Positive operators on three qubits: is AB + BA ≥ 0?

X, Y, Z are Pauli matrices, and a string is a product of them. Show that A and B are nonnegative, and decide whether AB + BA ≥ 0, as it would be for numbers.
  (a) A = 7 + 4Y₁Y₂ + 4X₂X₃ + X₁Z₃; B = 5 + 2Z₁ + 3Y₁Y₂ − Z₂X₃
  (b) A = 6 − 3Y₁Y₂ + 4X₂X₃ + 2X₁Z₃; B = 9 + 4Z₁ − 2Y₁Y₂ − 3Z₂X₃
  (c) A = 4 + Y₁Y₂ + 3X₂X₃ − X₁Z₃; B = 5 + 2Z₁ + 2Y₁Y₂ − 2Z₂X₃
  (d) A = 3 − 2Y₁Y₂ + 2X₂X₃ + X₁Z₃; B = 8 − 2Z₁ − 4Y₁Y₂ − 2Z₂X₃

Bounds are rounded outwards (lower ones down, upper ones up).

(a) A sum Σ aP of mutually anticommuting strings squares to Σ a², so it is at least −√(Σ a²). Splitting the terms into such groups,
  4Y₁Y₂ + 4X₂X₃ + X₁Z₃ ≥ −√(16 + 16 + 1) = −√33
and A ≥ 7 − √33 ≥ 1.25. Likewise
  2Z₁ + 3Y₁Y₂ ≥ −√(4 + 9) = −√13
  −Z₂X₃ ≥ −1
and B ≥ 4 − √13 ≥ 0.39. If A and B commuted, that would settle it. But AB − BA = 16iX₁Y₂ − 8iY₁X₂X₃ + 24iY₁Z₂X₃ + 8iY₂ − 4iY₁Z₃ + 6iZ₁Y₂Z₃ − 2iX₁Z₂Y₃.

Anticommuting pairs drop out of the symmetric product: AB + BA = 94 + 82Y₁Y₂ + 16Z₁X₂X₃ + 40X₂X₃ + 10X₁Z₃ + 28Z₁ − 14Z₂X₃. The question is whether M = AB + BA = 94 + 2H is nonnegative, where H = 41Y₁Y₂ + 8Z₁X₂X₃ + 20X₂X₃ + 5X₁Z₃ + 14Z₁ − 7Z₂X₃.

Take the state (unnormalized, with Z = 1 on ↑):
  4|↑↑↑⟩ − 4|↑↑↓⟩ + 3|↑↓↑⟩ − 3|↑↓↓⟩ − 2|↓↑↑⟩ + |↓↑↓⟩ + 5|↓↓↑⟩ − 5|↓↓↓⟩ on sites 1, 2 and 3, with ⟨Z₁⟩ = −1/21, ⟨X₁Z₃⟩ = −8/105, ⟨Y₁Y₂⟩ = −14/15, ⟨X₂X₃⟩ = −6/35, ⟨Z₂X₃⟩ = 32/105, ⟨Z₁X₂X₃⟩ = −26/35
This gives ⟨H⟩ = 41·(−14/15) + 8·(−26/35) + 20·(−6/35) + 5·(−8/105) + 14·(−1/21) − 7·(32/105) = −5336/105 ≤ −50.8190. Then ⟨M⟩ = 94 + 2·(−5336/105) = −802/105 ≤ −7.6380, so the inequality is false. M's least eigenvalue (uncertified) is about −7.736.

(b) Grouping the terms,
  −3Y₁Y₂ + 4X₂X₃ + 2X₁Z₃ ≥ −√(9 + 16 + 4) = −√29
and A ≥ 6 − √29 ≥ 0.61. Likewise
  4Z₁ − 2Y₁Y₂ ≥ −√(16 + 4) = −2√5
  −3Z₂X₃ ≥ −3
and B ≥ 6 − 2√5 ≥ 1.52. But AB − BA = −24iX₁Y₂ + 18iY₁X₂X₃ − 16iY₁Z₂X₃ + 24iY₂ − 16iY₁Z₃ − 8iZ₁Y₂Z₃ − 12iX₁Z₂Y₃.

Now AB + BA = 120 − 78Y₁Y₂ + 32Z₁X₂X₃ + 72X₂X₃ + 36X₁Z₃ + 48Z₁ − 36Z₂X₃. The question is whether M = AB + BA = 120 + 2H is nonnegative, where H = −39Y₁Y₂ + 16Z₁X₂X₃ + 36X₂X₃ + 18X₁Z₃ + 24Z₁ − 18Z₂X₃.

Take the state:
  4|↑↑↓⟩ − 5|↑↓↑⟩ − 2|↑↓↓⟩ − 4|↓↑↑⟩ − 5|↓↑↓⟩ + 6|↓↓↑⟩ − 5|↓↓↓⟩ on sites 1, 2 and 3, with ⟨Z₁⟩ = −19/49, ⟨X₁Z₃⟩ = −40/147, ⟨Y₁Y₂⟩ = 100/147, ⟨X₂X₃⟩ = −20/49, ⟨Z₂X₃⟩ = 80/147, ⟨Z₁X₂X₃⟩ = −20/147
This gives ⟨H⟩ = −39·(100/147) + 16·(−20/147) + 36·(−20/49) + 18·(−40/147) + 24·(−19/49) − 18·(80/147) = −9908/147 ≤ −67.4013. Then ⟨M⟩ = 120 + 2·(−9908/147) = −2176/147 ≤ −14.8027, so the inequality is false. M's least eigenvalue is about −15.072.

(c) Grouping the terms,
  Y₁Y₂ + 3X₂X₃ − X₁Z₃ ≥ −√(1 + 9 + 1) = −√11
and A ≥ 4 − √11 ≥ 0.68. Likewise
  2Y₁Y₂ − 2Z₂X₃ ≥ −√(4 + 4) = −2√2
  2Z₁ ≥ −2
and B ≥ 3 − 2√2 ≥ 0.17. But AB − BA = 4iX₁Y₂ − 4iY₁X₂X₃ + 12iY₁Z₂X₃ + 12iY₂ + 4iY₁Z₃ − 4iZ₁Y₂Z₃ + 4iX₁Z₂Y₃.

Now AB + BA = 44 + 26Y₁Y₂ + 12Z₁X₂X₃ + 30X₂X₃ − 10X₁Z₃ + 16Z₁ − 16Z₂X₃. The question is whether M = AB + BA = 44 + 2H is nonnegative, where H = 13Y₁Y₂ + 6Z₁X₂X₃ + 15X₂X₃ − 5X₁Z₃ + 8Z₁ − 8Z₂X₃.

Take the state:
  4|↑↑↑⟩ − 2|↑↑↓⟩ − 4|↑↓↓⟩ + 6|↓↑↑⟩ + 5|↓↑↓⟩ + 3|↓↓↑⟩ − 5|↓↓↓⟩ on sites 1, 2 and 3, with ⟨Z₁⟩ = −59/131, ⟨X₁Z₃⟩ = 28/131, ⟨Y₁Y₂⟩ = −84/131, ⟨X₂X₃⟩ = −62/131, ⟨Z₂X₃⟩ = 74/131, ⟨Z₁X₂X₃⟩ = −2/131
This gives ⟨H⟩ = 13·(−84/131) + 6·(−2/131) + 15·(−62/131) − 5·(28/131) + 8·(−59/131) − 8·(74/131) = −3238/131 ≤ −24.7175. Then ⟨M⟩ = 44 + 2·(−3238/131) = −712/131 ≤ −5.4351, so the inequality is false. M's least eigenvalue is about −5.523.

(d) Grouping the terms,
  −2Y₁Y₂ + 2X₂X₃ + X₁Z₃ ≥ −√(4 + 4 + 1) = −3
and A ≥ 0. Likewise
  −4Y₁Y₂ − 2Z₂X₃ ≥ −√(16 + 4) = −2√5
  −2Z₁ ≥ −2
and B ≥ 6 − 2√5 ≥ 1.52. But AB − BA = 8iX₁Y₂ + 8iY₁X₂X₃ − 16iY₁Z₂X₃ + 8iY₂ + 4iY₁Z₃ − 8iZ₁Y₂Z₃ − 4iX₁Z₂Y₃.

Now AB + BA = 64 − 56Y₁Y₂ − 8Z₁X₂X₃ + 32X₂X₃ + 16X₁Z₃ − 12Z₁ − 12Z₂X₃. The question is whether M = AB + BA = 64 + 4H is nonnegative, where H = −14Y₁Y₂ − 2Z₁X₂X₃ + 8X₂X₃ + 4X₁Z₃ − 3Z₁ − 3Z₂X₃.

Take the state:
  6|↑↑↑⟩ + 4|↑↑↓⟩ − 3|↑↓↑⟩ + 5|↑↓↓⟩ − 2|↓↑↑⟩ + 7|↓↑↓⟩ − 7|↓↓↑⟩ on sites 1, 2 and 3, with ⟨Z₁⟩ = −4/47, ⟨X₁Z₃⟩ = −19/94, ⟨Y₁Y₂⟩ = 83/94, ⟨X₂X₃⟩ = −31/94, ⟨Z₂X₃⟩ = 25/94, ⟨Z₁X₂X₃⟩ = 67/94
This gives ⟨H⟩ = −14·(83/94) − 2·(67/94) + 8·(−31/94) + 4·(−19/94) − 3·(−4/47) − 3·(25/94) = −1671/94 ≤ −17.7765. Then ⟨M⟩ = 64 + 4·(−1671/94) = −334/47 ≤ −7.1063, so the inequality is false. M's least eigenvalue is about −7.195.